Lehmann's and Ritz's bounds from two functions for a cosine potential between two walls

(a) A particle on 0 < θ < π, with ψ = 0 at both ends, has H = −d²/dθ² + V with V = cos θ − (1/4) cos 2θ (ħ²/2m = 1). E₀ < E₁ < … are its levels. Enclose E₀ and E₁ with 2 × 2 matrices.
(b) As in (a), with V = cos θ − 2 cos 2θ.

Bounds, including those on roots, are rounded outwards (lower ones down, upper ones up). Percentage gaps come from the rounded numbers as printed.

(a) Writing ψ = f(θ) sin θ turns H into −∇² + V on f, where ∇²f = f″ + 2f′ cot θ, with weight sin²θ, and V gains the constant 1. With c = cos θ ∈ [−1, 1] and the constant 1 included, V = −c²/2 + c + 5/4.

Without V, level n is n(n + 2). Since
  V + 1/4 = −c²/2 + c + 3/2 = (c + 1)(3/2 − c/2) ≥ 0
min–max gives E₂ ≥ 8 − 1/4 = 31/4.

Put K = H − 31/4, and take χ₁ = 1 and χ₂ = c. Then Kχ₁ = −c²/2 + c − 13/2 and Kχ₂ = −c³/2 + c² − 7c/2. Averaging over the normalized measure, ⟨cⁿ⁺²⟩/⟨cⁿ⟩ = (n + 1)/(n + 4) and odd moments vanish, so ⟨c²⟩ = 1/4, ⟨c⁴⟩ = 1/8 and ⟨c⁶⟩ = 5/64. Then
  A₁₁ = (χ₁, Kχ₁) = ⟨−c²/2 + c − 13/2⟩ = −1/8 − 13/2 = −53/8
  A₁₂ = (χ₁, Kχ₂) = ⟨−c³/2 + c² − 7c/2⟩ = 1/4
  A₂₂ = (χ₂, Kχ₂) = ⟨−c⁴/2 + c³ − 7c²/2⟩ = −1/16 − 7/8 = −15/16
  B₁₁ = (Kχ₁, Kχ₁) = ⟨c⁴/4 − c³ + 15c²/2 − 13c + 169/4⟩ = 1/32 + 15/8 + 169/4 = 1413/32
  B₁₂ = (Kχ₁, Kχ₂) = ⟨c⁵/4 − c⁴ + 6c³ − 10c² + 91c/4⟩ = −1/8 − 5/2 = −21/8
  B₂₂ = (Kχ₂, Kχ₂) = ⟨c⁶/4 − c⁵ + 9c⁴/2 − 7c³ + 49c²/4⟩ = 5/256 + 9/16 + 49/16 = 933/256
and the overlaps are S = [[1, 0], [0, 1/4]]. A is negative definite, with determinant 787/128.

Write E = 31/4 − s. Ritz's det(A + sS) = 0 is 32s² − 332s + 787 = 0, with roots of at least 6.7094 and 3.6655. Lehmann's det(B + sA) = 0 is 50368s² − 526164s + 1261881 = 0, with roots of at most 6.7161 and 3.7304. The latter is Ritz's method for 1/K on the vectors Kχ, and gives lower bounds on E₀ and E₁, since K has no third negative level.

So 1.0339 ≤ E₀ ≤ 1.0406 and 4.0196 ≤ E₁ ≤ 4.0845, gaps of 0.22% and 2.2% of the numerical spacing. The uncertified numerical values are 1.03504 and 4.03722.

(b) With c = cos θ ∈ [−1, 1] and the constant 1 included, V = −4c² + c + 3.

Without V, level n is n(n + 2). Since
  V + 2 = −4c² + c + 5 = (c + 1)(5 − 4c) ≥ 0
min–max gives E₂ ≥ 8 − 2 = 6.

Put K = H − 6, and take χ₁ = 1 and χ₂ = c. Then Kχ₁ = −4c² + c − 3 and Kχ₂ = c² − 4c³. Averaging over the normalized measure, ⟨cⁿ⁺²⟩/⟨cⁿ⟩ = (n + 1)/(n + 4) and odd moments vanish, so ⟨c²⟩ = 1/4, ⟨c⁴⟩ = 1/8 and ⟨c⁶⟩ = 5/64. Then
  A₁₁ = (χ₁, Kχ₁) = ⟨−4c² + c − 3⟩ = −1 − 3 = −4
  A₁₂ = (χ₁, Kχ₂) = ⟨−4c³ + c²⟩ = 1/4
  A₂₂ = (χ₂, Kχ₂) = ⟨−4c⁴ + c³⟩ = −1/2
  B₁₁ = (Kχ₁, Kχ₁) = ⟨16c⁴ − 8c³ + 25c² − 6c + 9⟩ = 2 + 25/4 + 9 = 69/4
  B₁₂ = (Kχ₁, Kχ₂) = ⟨16c⁵ − 8c⁴ + 13c³ − 3c²⟩ = −1 − 3/4 = −7/4
  B₂₂ = (Kχ₂, Kχ₂) = ⟨16c⁶ − 8c⁵ + c⁴⟩ = 5/4 + 1/8 = 11/8
and the overlaps are S = [[1, 0], [0, 1/4]]. A is negative definite, with determinant 31/16.

Write E = 6 − s. Ritz's det(A + sS) = 0 is 4s² − 24s + 31 = 0, with roots of at least 4.11 and 1.88. Lehmann's det(B + sA) = 0 is 62s² − 424s + 661 = 0, with roots of at most 4.44 and 2.41.

So 1.56 ≤ E₀ ≤ 1.89 and 3.59 ≤ E₁ ≤ 4.12, gaps of 14% and 23% of the numerical spacing. The uncertified numerical values are 1.710 and 4.023.